Hydrogen in a spherical cavity with a metal wall: local-energy bounds

In atomic units, H = −½∇² − 1/r + 1/3 − 1.5/(9 − r²) acts in the 3D continuum region r < 3, with ψ = 0 at r = 3. The last two terms are the potentials of the charge that the nucleus and the electron induce on the grounded wall. Bound E, the lowest level with ℓ = 3, from both sides. Levels are counted within that sector.

Bounds are rounded outwards (lower ones down, upper ones up). Gaps come from the printed numbers.

Put r = 3x and write the radial function as r³ f(x). On 0 < x < 1,
  Hf = [−(x − x³)f″ − (8 − 8x²)f′ − (6 − 3x − 6x² + 6x³)f]/(18x − 18x³).
The boundary condition is f(1) = 0. If f > 0 inside, E lies between the extremes of the local energy e = Hf/f (Barta). For e to stay finite, f needs f′(0) = −(3/4)f(0) (the cusp) and f″(1) = −(13/2)f′(1).

For f = a₀ + a₁x + a₂x² + a₃x³ that means 3a₀ + 4a₁ = 0, a₀ + a₁ + a₂ + a₃ = 0 and 13a₁ + 30a₂ + 51a₃ = 0, so f = 28 − 21x − 30x² + 23x³ = (1 − x)(28 + 7x − 23x²). Then e = (250 + 309x + 14x² − 46x³)/(168 + 210x − 96x² − 138x³), which is least near x = 0.01 and greatest at x = 1, so 1.48 ≤ E ≤ 527/144.

Degree 4 allows:
  f = (1 − x)(16 + 4x − 31x² + 15x³) = 16 − 12x − 35x² + 46x³ − 15x⁴,
  f′ = −12 − 70x + 138x² − 60x³,
  f″ = −70 + 276x − 180x²,
  (18x − 18x³)·Hf = 750x − 1206x² − 519x³ + 1470x⁴ − 219x⁵ − 366x⁶ + 90x⁷,
  e = (250 + 98x − 227x² − 62x³ + 30x⁴)/(96 + 120x − 162x² − 96x³ + 90x⁴).
Expand both polynomials in x^j(1 − x)^(4 − j):
j | numerator | denominator | ratio
0 | 250 | 96 | 2.604
1 | 1098 | 504 | 2.179
2 | 1567 | 774 | 2.025
3 | 778 | 324 | 2.401
4 | 89 | 48 | 1.854
The denominators are positive, so f has no other zero and e is a weighted mean of the ratios. Rows 4 and 0, rounded outwards, prove 1.854 ≤ E ≤ 2.605.

Degree 8 does better:
  f = (1 − x)(76 + 19x − 113x² − 18x³ + 69x⁴ + 12x⁵ − 35x⁶ + 10x⁷) = 76 − 57x − 132x² + 95x³ + 87x⁴ − 57x⁵ − 47x⁶ + 45x⁷ − 10x⁸,
  f′ = −57 − 264x + 285x² + 348x³ − 285x⁴ − 282x⁵ + 315x⁶ − 80x⁷,
  f″ = −264 + 570x + 1044x² − 1140x³ − 1410x⁴ + 1890x⁵ − 560x⁶,
  (18x − 18x³)·Hf = 2946x − 2229x² − 7968x³ + 5583x⁴ + 9459x⁵ − 7767x⁶ − 3741x⁷ + 4665x⁸ − 678x⁹ − 330x¹⁰ + 60x¹¹,
  e = (982 + 1221x − 1196x² − 1752x³ + 845x⁴ + 853x⁵ − 386x⁶ − 70x⁷ + 20x⁸)/(456 + 570x − 564x² − 786x³ + 306x⁴ + 486x⁵ − 138x⁶ − 150x⁷ + 60x⁸).
Expand both polynomials in x^j(1 − x)^(8 − j):
j | numerator | denominator | ratio
0 | 982 | 456 | 2.15351
1 | 9077 | 4218 | 2.15197
2 | 34847 | 16194 | 2.15185
3 | 71705 | 33336 | 2.15098
4 | 85620 | 39786 | 2.15201
5 | 60520 | 28056 | 2.15711
6 | 24920 | 11574 | 2.15310
7 | 5564 | 2580 | 2.15659
8 | 517 | 240 | 2.15417
Rows 3 and 5, rounded outwards, prove 2.15097 ≤ E ≤ 2.15712. Subdivision sharpens that to 2.15194 ≤ E ≤ 2.15507, with e least near x = 0.27.

The next level in the sector is Δ ≈ 3.20 higher. Polynomials fitted to flatten e about a numerical solution's energy, checked exactly, give:
degree | lower | upper | gap/Δ | seconds
5 | 2.06 | 2.24 | 0.056 | 0.008
7 | 2.1512 | 2.1570 | 0.0018 | 0.01
9 | 2.154189 | 2.154287 | 3.1e-5 | 0.02
11 | 2.1542377 | 2.1542390 | 4.1e-7 | 0.02

At E ≈ 2.1542 the eigenfunction's series begins 1 − 0.75x − 1.74x² + 1.24x³ + 1.18x⁴ − 0.821x⁵, and f/76 begins 1 − 0.75x − 1.74x² + 1.25x³ + 1.14x⁴ − 0.75x⁵. The printed f of degree 8 has ⟨r⟩ ≈ 2.070, against 2.070 for the eigenfunction (both uncertified). Its bounds are 9.8e-4 Δ apart, while its mean energy is only 5.3e-8 Δ above E (from unrounded values).

The sector's lowest level of H + g/r is concave in g, with slope ⟨1/r⟩. Local-energy bounds put it above 2.204530 at g = 0.1, above 2.103867 at g = −0.1 and below 2.154239 at g = 0. The two chords give 0.50291 ≤ ⟨1/r⟩ ≤ 0.50372.